Contact forces on a line: energy bounds for AAB, AAC and AABC with masses 2 : 3 : 3

Particles on a continuous line, at zero total momentum, have H = Σpᵢ²/2mᵢ − Σgᵢⱼ δ(xᵢ − xⱼ), with ħ = 1, masses m_A = 2, m_B = 3 and m_C = 3, and couplings g_AA = 0, g_AB = 1, g_AC = 1 and g_BC = 4. Like particles are bosons. Bound the bottom E of the spectrum of AAB, AAC and AABC, and test its stability.

Bounds given as decimals are rounded outwards (lower ones down, upper ones up), and decimal values of ε down. Percentages come from the printed numbers.

Pairs. If the kinetic energy is shared out as Σaᵢⱼpᵢⱼ², with pᵢⱼ conjugate to xᵢ − xⱼ, each attractive pair contributes at least −g²/4a. With μ the reduced mass, the naive a = 1/[2μ(N − 1)], for N particles, drops the pairs' overall motion, and Hall and Post's a = (mᵢ + mⱼ)/(2μΣm) does not. Their optimized version also mixes spectators' momenta into each pᵢⱼ (particles are numbered alphabetically). Percentages are gaps to the best upper bound, relative to its size.
For AAB, the attractive pairs AB get a = 5/24 and E ≥ 2 × (−6/5) = −12/5 (96%), or a = 25/84 and E ≥ 2 × (−21/25) = −42/25 (37%). With p₁₃ = (p₁ − p₃)/2 − (30/103)p₂, the shares can be a = 0.3992, rounded down, and E ≥ −1.253 (2.1%).
For AAC, the attractive pairs AC get a = 5/24 and E ≥ 2 × (−6/5) = −12/5 (96%), or a = 25/84 and E ≥ 2 × (−21/25) = −42/25 (37%). With p₁₃ = (p₁ − p₃)/2 − (30/103)p₂, the shares can be a = 0.3992, rounded down, and E ≥ −1.253 (2.1%).
For AABC, the attractive pairs AB, AC and BC get a = (5/36, 5/36, 1/9) and E ≥ 2 × (−9/5) + 2 × (−9/5) − 36 = −216/5 (155%), or a = (5/24, 5/24, 1/5) and E ≥ 2 × (−6/5) + 2 × (−6/5) − 20 = −124/5 (47%). With p₁₃ = (p₁ − p₃)/2 − (23/70)p₂ − (2/5)p₄, p₁₄ = (p₁ − p₄)/2 − (23/70)p₂ − (2/5)p₃ and p₃₄ = (p₃ − p₄)/2, the shares can be a = (0.18148, 0.18148, 0.32607), rounded down, and E ≥ −17.78 (5.1%).

Orderings. Cut space into the orderings of the particles, and split each contact's g into shares y and y′ for the two orderings that meet there. In one ordering, give the particles numbers u that step up by y from left to right. Completing the squares |∂ᵢΨ + 2mᵢuᵢΨ|², with Σmu shifted to 0, absorbs those shares and leaves the energy ε = −2[Σmu² − (Σmu)²/Σm], so E ≥ min ε. One choice is y = g/2. Another is Barta's, 2mᵢuᵢ = −∂ᵢ ln ψ for ψ = exp(−Σκᵢⱼ|xᵢ − xⱼ|) with κ = μg, and then ε is ψ's local energy. Mirror images are counted together.
For AAB, κ = 0 (AA) and 6/5 (AB).
ordering | ε for y = g/2 | 2mu from ψ | its ε
AAB | −6/7 | −6/5, −6/5, 12/5 | −42/25
ABA | −2 | −6/5, 0, 6/5 | −18/25
Halving is limited by ABA, where u = (0, 1/2, 1) and E ≥ −2[11/4 − (7/2)²/7] = −2 (63%). Barta's choice is limited by AAB, and gives E ≥ −42/25 (37%).
For AAC, κ = 0 (AA) and 6/5 (AC).
ordering | ε for y = g/2 | 2mu from ψ | its ε
AAC | −6/7 | −6/5, −6/5, 12/5 | −42/25
ACA | −2 | −6/5, 0, 6/5 | −18/25
Halving is limited by ACA, where u = (0, 1/2, 1) and E ≥ −2[11/4 − (7/2)²/7] = −2 (63%). Barta's choice is limited by AAC, and gives E ≥ −42/25 (37%).
For AABC, κ = 0 (AA), 6/5 (AB), 6/5 (AC) and 6 (BC).
ordering | ε for y = g/2 | 2mu from ψ | its ε
AABC | −114/5 | −12/5, −12/5, −18/5, 42/5 | −84/5
AACB | −114/5 | −12/5, −12/5, −18/5, 42/5 | −84/5
ABAC | −31/5 | −12/5, −6, 0, 42/5 | −96/5
ABCA | −30 | −12/5, −6, 6, 12/5 | −372/25
ACAB | −31/5 | −12/5, −6, 0, 42/5 | −96/5
BAAC | −3 | −42/5, 0, 0, 42/5 | −588/25
Halving is limited by ABCA, where u = (0, 1/2, 5/2, 3) and E ≥ −2[75/2 − 15²/10] = −30 (77%). Barta's choice is limited by BAAC, and gives E ≥ −588/25 (39%).

Best shares. Maximizing min ε, with y + y′ ≥ g at each contact, is a convex problem, whose solution is rounded here. The last column compares its multipliers with the orderings' probabilities in the best one-term trial state, each rounded so that they add up to 1. For AAB:
ordering | y | ε | probability
AAB | 0, 0.604 | −1.251 | 0.604 / 0.531
ABA | 0.396, 0.396 | −1.255 | 0.396 / 0.469
So E ≥ −1.255, and with six decimals in y, E ≥ −1.253 (2.1%, 0.05 s).
For AAC:
ordering | y | ε | probability
AAC | 0, 0.604 | −1.251 | 0.604 / 0.531
ACA | 0.396, 0.396 | −1.255 | 0.396 / 0.469
So E ≥ −1.255, and with six decimals in y, E ≥ −1.253 (2.1%, 0.01 s).
For AABC:
ordering | y | ε | probability
AABC | 0, 0.02, 2 | −17.00 | 0.203 / 0.197
AACB | 0, 0.02, 2 | −17.00 | 0.204 / 0.197
ABAC | −0.19, 0.98, 1.21 | −16.89 | 0.122 / 0.114
ABCA | −0.21, 2, −0.21 | −17.00 | 0.301 / 0.339
ACAB | −0.19, 0.98, 1.21 | −16.89 | 0.122 / 0.114
BAAC | 1.19, 0, 1.19 | −17.00 | 0.048 / 0.039
So E ≥ −17.00, and with six decimals in y, E ≥ −16.967 (0.34%, 0.03 s).

Upper bounds. The state exp(−Σ c × gap between neighbours) is continuous if each rate c depends only on the two groups that the gap separates, and an ordering then has weight Π1/c, as does its mirror image.
For AAB, ψ has c = 6/5 (A|AB) and 12/5 (B|AA), and the weighted mean of its ε gives E ≤ −6/5. Rates (1.3, 2.3) give −1.219, and a sum of six such terms gives −1.227 (0.3 s).
For AAC, ψ has c = 6/5 (A|AC) and 12/5 (C|AA), and the weighted mean of its ε gives E ≤ −6/5. Rates (1.3, 2.3) give −1.219, and a sum of six such terms gives −1.227 (0.3 s).
For AABC, ψ has c = 12/5 (A|ABC), 42/5 (B|AAC), 42/5 (C|AAB), 24/5 (AA|BC) and 42/5 (AB|AC), and the weighted mean of its ε gives E ≤ −84/5. Rates (2.8, 8.3, 8.3, 5, 8.6) give −16.881, and a sum of six such terms gives −16.910 (3.5 s).

Result. The same method bounds the fragments, whose energies are the break-up thresholds. For AAB, −1.253 ≤ E ≤ −1.227. The thresholds obey E(AB) ≥ −3/5 and E(AA) ≥ 0, so AAB is stable by at least 0.62. For AAC, −1.253 ≤ E ≤ −1.227. The thresholds obey E(AC) ≥ −3/5 and E(AA) ≥ 0, so AAC is stable by at least 0.62. For AABC, −16.967 ≤ E ≤ −16.910. The thresholds obey E(ABC) ≥ −14.446, E(BC) + E(AA) ≥ −12.000, E(AAB) ≥ −1.253 and E(AAC) ≥ −1.253, and the rest are no lower than the last, so AABC is stable by at least 2.4.